The ground-state spin of Mn₁₆ as a 16-site fragment of the simple cubic lattice

Sites 1, 2, 3, 14, 15, 16 are Mn⁴⁺ (s = 3/2); sites 4…13 are Mn³⁺ (s = 2). H = Σ J Sᵢ·Sⱼ over 23 bonds (model values, cm⁻¹):
J = 40 on 1–4, 2–6, 3–8, 9–14, 11–15, 13–16
J = 10 on 1–2, 2–3, 4–9, 5–6, 6–7, 8–13, 10–11, 11–12, 14–15, 15–16
J = −8 on 4–6, 5–10, 6–8, 6–11, 7–12, 9–11, 11–13
Without diagonalizing, which total spin from 0 to 29 has the least energy E(S)? M is the total Sᶻ.

Bounds are rounded outwards (lower ones down, upper ones up). Differences and the percentage come from the printed bounds.

Lieb–Mattis fails on the loop 1–2–6–4–1, with its 3 antiferromagnetic bonds. A best collinear state turns 3, 4, 6, 11, 13, 14 down and frustrates 1–2, 6–8, 9–11, 15–16, for an energy −1274 + 2×109 = −1056 and |M| = 7. A matrix-product state certifies E(7) ≤ −1374.6. Any sector with a lower bound above that is out.

Split H − 80M into solvable pieces, whose minima add up to a lower bound. S(A) sums the spins on the sites A, and a ⊗ b → c gives the sizes of two spins and of their sum. M′ is a piece's own M:
  10 S₁·S₂ − 20M′ is least at 3/2 ⊗ 3/2 → 1: 10×(−2.75) − 20×1 = −47.5; likewise S₂·S₃, S₁₄·S₁₅ and S₁₅·S₁₆
  40 S₁·S₄ − 60M′ is least at 3/2 ⊗ 2 → 1/2: 40×(−4.5) − 60×(1/2) = −210; likewise S₃·S₈, S₉·S₁₄ and S₁₃·S₁₆
  40 S₂·S₆ − 40M′ is least at 3/2 ⊗ 2 → 1/2: 40×(−4.5) − 40×(1/2) = −200; likewise S₁₁·S₁₅
  −8 S₄·S₆ is least at 2 ⊗ 2 → 4: 8×(−4) = −32; likewise S₆·S₈, S₉·S₁₁ and S₁₁·S₁₃
  10 S₄·S₉ − 20M′ is least at 2 ⊗ 2 → 1: 10×(−5) − 20×1 = −70; likewise S₈·S₁₃
  −8 S₅·S₁₀ is least at 2 ⊗ 2 → 4: 8×(−4) = −32; likewise S₇·S₁₂
  −8 S₆·S₁₁ is least at 2 ⊗ 2 → 4: 8×(−4) = −32
  10 S₆·S(5,7) − 40M′ is least at 2 ⊗ 4 → 3: 10×(−7) − 40×3 = −190; likewise S₁₁·S(10,12)
The pieces' fields total 60 + 20 = 80 on 1, 3, 4, 8, 9, 13, 14, 16; 40 + 2×20 = 80 on 2, 15; 40 on 5, 7, 10, 12; 2×40 = 80 on 6, 11. The field missing on single spins costs at most 4×40×2 = 320. The sum is −4×47.5 − 4×210 − 2×200 − 4×32 − 2×70 − 2×32 − 32 − 2×190 − 320 = −2494, so at M = S, E(S) ≥ −2494 + 80S. That reaches −1374.6 at S ≈ 13.99, and excludes S ≥ 14.

A moment bound minimizes ⟨H⟩ requiring only ⟨O†O⟩ ≥ 0 for spin polynomials O of a given degree (at degree 3, scalars and vectors on connected sites), and that S² acts as S(S+1) in the moments used. Optimality adds two facts about a sector's lowest state: ⟨[H, Sᵢ·Sⱼ×Sₖ]⟩ = 0, and ⟨[O, [H, O]]⟩ ≥ 0 for O = Σ c Sᵢ·Sⱼ. Certified bounds on E(S) (costs are for S = 7), with a dash where one wasn't run:
S | multiplets | degree 1 (33 moments, <0.1 s) ≥ | degree 2 (1371, 4 s) ≥ | + optimality (1371, 5 s) ≥ | + degree 3 (4832, 44 s) ≥ | trial ≤
0 | 5.2×10⁷ | −1545.7 | −1287.7 | – | – | –
1 | 1.5×10⁸ | −1580.3 | −1303.0 | – | – | –
2 | 2.3×10⁸ | −1605.6 | −1319.2 | – | – | –
3 | 3.0×10⁸ | −1630.4 | −1335.8 | – | – | –
4 | 3.3×10⁸ | −1655.0 | −1352.9 | – | – | –
5 | 3.4×10⁸ | −1677.0 | −1370.2 | – | – | −1355.5
6 | 3.3×10⁸ | −1688.6 | −1382.3 | −1380.6 | −1374.5 | −1367.6
7 | 3.0×10⁸ | −1689.2 | −1381.4 | −1380.1 | −1375.7 | −1374.6
8 | 2.6×10⁸ | −1678.9 | −1358.3 | −1356.2 | −1349.9 | −1342.6
9 | 2.1×10⁸ | −1657.7 | −1324.3 | – | – | –
10 | 1.6×10⁸ | −1625.8 | −1281.8 | – | – | –
11 | 1.2×10⁸ | −1583.5 | −1232.5 | – | – | –
12 | 8.4×10⁷ | −1534.9 | −1177.1 | – | – | –
13 | 5.6×10⁷ | −1481.9 | −1116.1 | – | – | –
The spins not listed are already excluded.

Degree 1 removes none; degree 2 removes S = 0 to 5 and 8 to 13; optimality removes none; degree 3 removes S = 6. E(7) is enclosed to 1.1 cm⁻¹ (0.080% of 1374.6). So the ground state has S = 7, as the collinear state suggests. The lowest level of another spin lies between −1374.5 + 1374.6 = 0.1 and −1367.6 + 1375.7 = 8.1 cm⁻¹ higher.

Uncertified mean ⟨Sᶻᵢ⟩ at M = S = 7 in the last relaxation (trial state in brackets): −0.01 (−0.005) on {1,3,14,16}, 1.18 (1.18) on {2,15}, 0.003 (0.001) on {4,8,9,13}, 1.94 (1.94) on {5,7,10,12}, −1.55 (−1.55) on {6,11}. Over all sites they add up to M, apart from rounding.